TE gap above band 1 of a centred rectangular photonic crystal of round holes, with plane group c2mm

Light in the plane of an infinite crystal obeys −∇·(∇H/ε) = (2πν)² H, for the field perpendicular to the plane, where ν is 1 over the vacuum wavelength. The cell is spanned by perpendicular vectors of lengths 1 and 1.5, with the extra translation (1/2, 1/2). With centres in fractional coordinates, ε = 1 in a disc of radius 0.35 centred at (0, 0); and ε = 12 elsewhere. Bound max ν₁(k) and min ν₂(k) over the Brillouin zone.

Bounds, including that on |k|, are rounded outwards (lower ones down, upper ones up). So are the percentages that bound gap/midgap, which come from the printed bounds on ν.

Wave vectors are listed in the reciprocal basis, so exp(2πi G·r) is periodic for integers G = (h, j) with h + j even, and |G|² = h² + (4/9)j². The discs fill f = 2×π×0.35²/1.5 ≈ 0.5131 of the cell. So 1/ε has mean 0.5537 and Fourier coefficients (11/12) × f F S, where F = 2J₁(x)/x at x = 2π|G| × radius, and S is the mean of exp(−2πi G·r) over the centres. These are the first few, with each entry calculated from unrounded values:

G | G² | x | F | S | coefficient
(1, 1) | 13/9 | 2.64 | 0.347 | 1 | 0.1632
(0, 2) | 16/9 | 2.93 | 0.248 | 1 | 0.1168
(2, 0) | 4 | 4.40 | −0.092 | 1 | −0.0433
(1, 3) | 5 | 4.92 | −0.129 | 1 | −0.0607
(2, 2) | 52/9 | 5.29 | −0.131 | 1 | −0.0615
(0, 4) | 64/9 | 5.86 | −0.103 | 1 | −0.0483
(3, 1) | 85/9 | 6.76 | −0.023 | 1 | −0.0108

Write [g] for a function's matrix in the kept plane waves. Ritz's method, with [1/ε], gives upper bounds. By Cauchy–Schwarz, multiplication by a positive g is at least the operator that is [1/g]⁻¹ on those waves and 0 on the rest. Apply that to g = 1/ε − 1/c, with a constant c > 12. The omitted waves then decouple and see ε = c. So replacing [1/ε] by 1/c + [1/g]⁻¹ gives lower bounds, so long as each omitted wave has |k + G|² ≥ cν².

For example, at k = (1/2, 1/2) keep the two waves with |k + G|² = 13/36, the next having 1.25. The better standing wave puts 0.5131 − 0.1781 of its squared gradient in the discs, so its Ritz value is ν² ≈ (13/36)×(0.3350/1 + 0.6650/12), and ν₁ ≤ 0.376. For ν = 0.197, c ≈ 32.21, and the replacement's smaller eigenvalue is 1/c + 1/(0.3350×1.0320 + 0.6650×19.125) ≈ 0.1076, at least ν²/|k|² ≈ 0.1075. So ν₁ ≥ 0.197 there.

Symmetry and time reversal leave 1/4 of the zone, a quadrilateral with corners Γ = (0, 0), (0, 1), (13/18, 0) and (5/18, 1). There |k| ≤ 0.723, so c = (least omitted |G| − 0.723)²/0.51², rounded down, serves up to ν = 0.51. The usual inverse rule, [ε]⁻¹, is the limit c → ∞, which has no such guarantee. Where a coarse search puts the edges:

waves | next G² | c | ν₁ at (13/18, 0) | ν₂ at (1/2, 1/2) | ν₂ by the inverse rule | time
19 | 85/9 | 21.2 | [0.245, 0.326] | [0.342, 0.480] | 0.369 | 3 ms
63 | 256/9 | 81.7 | [0.252, 0.272] | [0.368, 0.416] | 0.371 | 6 ms
201 | 85 | 277 | [0.2536, 0.2634] | [0.372, 0.397] | 0.373 | 38 ms
597 | 256 | 897 | [0.2538, 0.2591] | [0.373, 0.388] | 0.374 | 0.5 s

With 597 waves, the symmetry points and corners have:

k | vacuum ν² | ν₁ | ν₂
Γ | 0, 13/9 (×4) | [0.000, 0.001] | [0.477, 0.493]
(1/2, 1/2) | 13/36 (×2) | [0.216, 0.222] | [0.373, 0.388]
(0, 1) | 4/9 (×2) | [0.247, 0.254] | [0.413, 0.429]
(13/18, 0) | 0.52 (×3) | [0.253, 0.260] | [0.393, 0.408]

The quadratic form is convex in k. So on a triangle, the top Ritz value in the centre's lowest state is greatest at a corner, and bounds ν₁ from above. Five triangles give ν₁ ≤ 0.363:

corners | its ν there
Γ, (0, 1), (5/18, 1) | 0.312, 0.329, 0.363
Γ, (13/36, 0), (1/2, 1/2) | 0.196, 0.184, 0.330
Γ, (1/2, 1/2), (5/36, 1/2) | 0.195, 0.329, 0.186
(5/36, 1/2), (1/2, 1/2), (5/18, 1) | 0.243, 0.283, 0.329
(13/36, 0), (13/18, 0), (1/2, 1/2) | 0.243, 0.330, 0.286

For ν₂, take the lower-bound form, replace it by its tangent in k at the centre, and add a large penalty, of rank one, on its own lowest state there. The least eigenvalue is then at most ν₂², and concave in k, so it's least at a corner. Five triangles give ν₂ ≥ 0.316:

corners | its ν there
Γ, (0, 1), (5/18, 1) | 0.441, 0.363, 0.328
Γ, (13/36, 0), (1/4, 1/4) | 0.473, 0.419, 0.434
Γ, (1/2, 1/2), (5/18, 1) | 0.455, 0.324, 0.316
(1/4, 1/4), (13/36, 0), (1/2, 1/2) | 0.433, 0.424, 0.333
(13/36, 0), (13/18, 0), (1/2, 1/2) | 0.411, 0.355, 0.354

Now bisect the worst cell repeatedly, each half keeping its parent's bound if that is better.

triangles | max ν₁ ≤ | min ν₂ ≥ | gap/midgap ≥ | time
2 + 2 | 0.425 | 0.195 | not proved | 0.5 s
5 + 5 | 0.363 | 0.316 | not proved | 1.8 s
20 + 20 | 0.290 | 0.362 | 22.0% | 6.4 s
80 + 80 | 0.261 | 0.373 | 35.3% | 27 s

So 0.261 < ν < 0.373 has no TE mode. Conversely ν₁ ≥ 0.2538 at (13/18, 0) and ν₂ ≤ 0.388 at (1/2, 1/2), which encloses both edges and limits the ratio to 41.9%. Before rounding, the cutoff's uncertainty in those two levels makes up 93% of the enclosures' combined width. The Ritz states of ν₁ at (5/18, 1) and ν₂ at (1/2, 1/2) hold 93% and 60% of their electric energy where ε = 12.

TM modes fill this gap: band 2 runs from below 0.252 at (13/18, 0) to above 0.378 at Γ and band 3 runs from below 0.357 at (13/18, 0) to above 0.409 at (1/2, 1/2).

With 299 waves and other sizes:

radius | max ν₁ | min ν₂
0.29 | [0.228, 0.234] | [0.292, 0.307]
0.33 | [0.242, 0.251] | [0.341, 0.360]
0.37 | [0.268, 0.283] | [0.406, 0.430]
0.41 | [0.316, 0.347] | [0.485, 0.509]

Raising ε anywhere lowers every frequency, so 0.283 < ν < 0.341 stays free of TE modes even if each radius errs independently by up to 0.02.